Exact dimer ground states of a spin-½ chain with one dimer per cell

Each cell n ∈ ℤ has spins aₙ and bₙ of length ½ (ħ = 1), in that order. With Tₙ = aₙ + bₙ,

H = D + λV, D = Σₙ 0.5 Tₙ², V = Σₙ [aₙ·Tₙ₊₁ − bₙ·Tₙ₊₁ − aₙ₊₂·Tₙ].

Singlets on these dimers have energy 0. Bracket the range −λ₋ ≤ λ ≤ λ₊ in which no state is lower.

Bounds are rounded outwards (lower ones down, upper ones up), but values after ≈ are rounded to the nearest. Percentages come from the printed bounds.

If C is a spin, or a sum of spins, outside a dimer of total spin T, and has length at most ℓ, then −r T²/2 ≤ C·T ≤ ℓ T²/2, with r = 1 for ℓ = ½ and ℓ + 1 otherwise, the triplet being the worst case. H ≥ 0 as long as each dimer's term in D pays for its terms in λV.

For λ > 0, the terms of V, grouped by dimer, obey aₙ₋₁·Tₙ − (bₙ₋₁ + aₙ₊₂)·Tₙ ≥ −(1 + 1) Tₙ²/2, so λ₊ ≥ 1/2.

Any state with ⟨λV⟩ < 0 wins once |λ| > ⟨D⟩/|⟨V⟩|. Trial states that gained little or nothing are left out. As a product state that repeats every two cells, couple b₂ + b₃ (spin 1) with a₂ to total spin ½, pointing up, so that, for example, ⟨a₂·b₂⟩ = −1/2, ⟨bᶻ₂⟩ = 1/3 and ⟨aᶻ₂⟩ = −1/6; point a₁ up. Per cell this has ⟨D⟩ = 7/12 and ⟨V⟩ = −49/72, so λ₊ ≤ 6/7 ≈ 0.8571. The best state of a finite run, with singlets elsewhere, gives λ₊ ≤ 0.8566 on a₁…b₃ (total spin 1), 0.7709 on a₁…b₄ (1), 0.7131 on a₁…b₅ (1) and 0.6972 on a₁…b₆ (1). Matrix-product states of bond dimension χ give λ₊ ≤ 0.30934/0.45090 ≤ 0.6861 (χ = 8), 0.35122/0.52876 ≤ 0.6643 (χ = 16) and 0.37958/0.57622 ≤ 0.6588 (χ = 32). Sharing each term among its copies in a cluster, equally or optimally, gives these lower bounds on λ₊:

best cluster tried of each length | equal shares | optimized | short of 0.6588 by | time
a₁…a₃ | 0.457 | 0.540 | 18% | 0.01 s
a₁…b₃ | 0.555 | 0.584 | 11% | 0.02 s
a₁…a₄ | 0.482 | 0.589 | 11% | 0.03 s
a₁…b₄ | 0.519 | 0.605 | 8.2% | 0.04 s
a₁…a₅ | 0.498 | 0.609 | 7.6% | 0.06 s
a₁…b₅ | 0.532 | 0.618 | 6.2% | 0.1 s
a₁…a₆ | 0.522 | 0.621 | 5.7% | 0.6 s
a₁…b₆ | 0.551 | 0.627 | 4.8% | 4 s

So 0.627 ≤ λ₊ ≤ 0.6588. The lower bound comes from the row a₁…b₆, and the upper from the state with χ = 32, by separate certificates that are not printed.

For λ < 0, the terms of −V, grouped by dimer, obey (bₙ₋₁ + aₙ₊₂)·Tₙ − aₙ₋₁·Tₙ ≥ −(2 + 1/2) Tₙ²/2, so λ₋ ≥ 2/5. H is also the sum of the translates of

0.21 T₁² + 0.12 T₂² + 0.17 T₃² + λ[0.54 a₁·T₂ + 0.46 a₂·T₃ − 0.46 b₁·T₂ − 0.54 b₂·T₃ − a₃·T₁],

which on a₁…b₃ first turns negative at |λ| = 0.4744 for total spin 0, 0.4734 for 1 and 0.7497 for 2 (and no sooner for any other), so λ₋ ≥ 0.473.

As a product state that repeats every cell, couple b₁ with a₂ to a singlet, so that ⟨b₁·a₂⟩ = −3/4. Per cell this has ⟨D⟩ = 3/4 and ⟨V⟩ = 3/4, so λ₋ ≤ 1. Finite runs give λ₋ ≤ 0.8317 on a₁…b₃ (total spin 1), 0.6862 on a₁…b₄ (0), 0.6311 on a₁…b₅ (0) and 0.5960 on a₁…b₆ (0). Matrix-product states give λ₋ ≤ 0.48692/0.87258 ≤ 0.5581 (χ = 8), 0.44754/0.81997 ≤ 0.5459 (χ = 16) and 0.45396/0.83452 ≤ 0.544 (χ = 32). The shares printed above for a₁…b₃ are rounded, so its optimized bound below is higher. Clusters give these lower bounds on λ₋:

best cluster tried of each length | equal shares | optimized | short of 0.544 by | time
a₁…a₃ | 0.419 | 0.438 | 19% | 0.02 s
a₁…b₃ | 0.443 | 0.474 | 13% | 0.03 s
b₁…b₄ | 0.367 | 0.477 | 12% | 0.04 s
a₁…b₄ | 0.444 | 0.482 | 11% | 0.06 s
a₁…a₅ | 0.404 | 0.498 | 8.5% | 0.1 s
a₁…b₅ | 0.453 | 0.506 | 7.0% | 0.2 s
a₁…a₆ | 0.422 | 0.5119 | 5.9% | 1 s
a₁…b₆ | 0.454 | 0.515 | 5.3% | 5 s

So 0.515 ≤ λ₋ ≤ 0.544. The lower bound comes from the row a₁…b₆, and the upper from the state with χ = 32, by separate certificates that are not printed.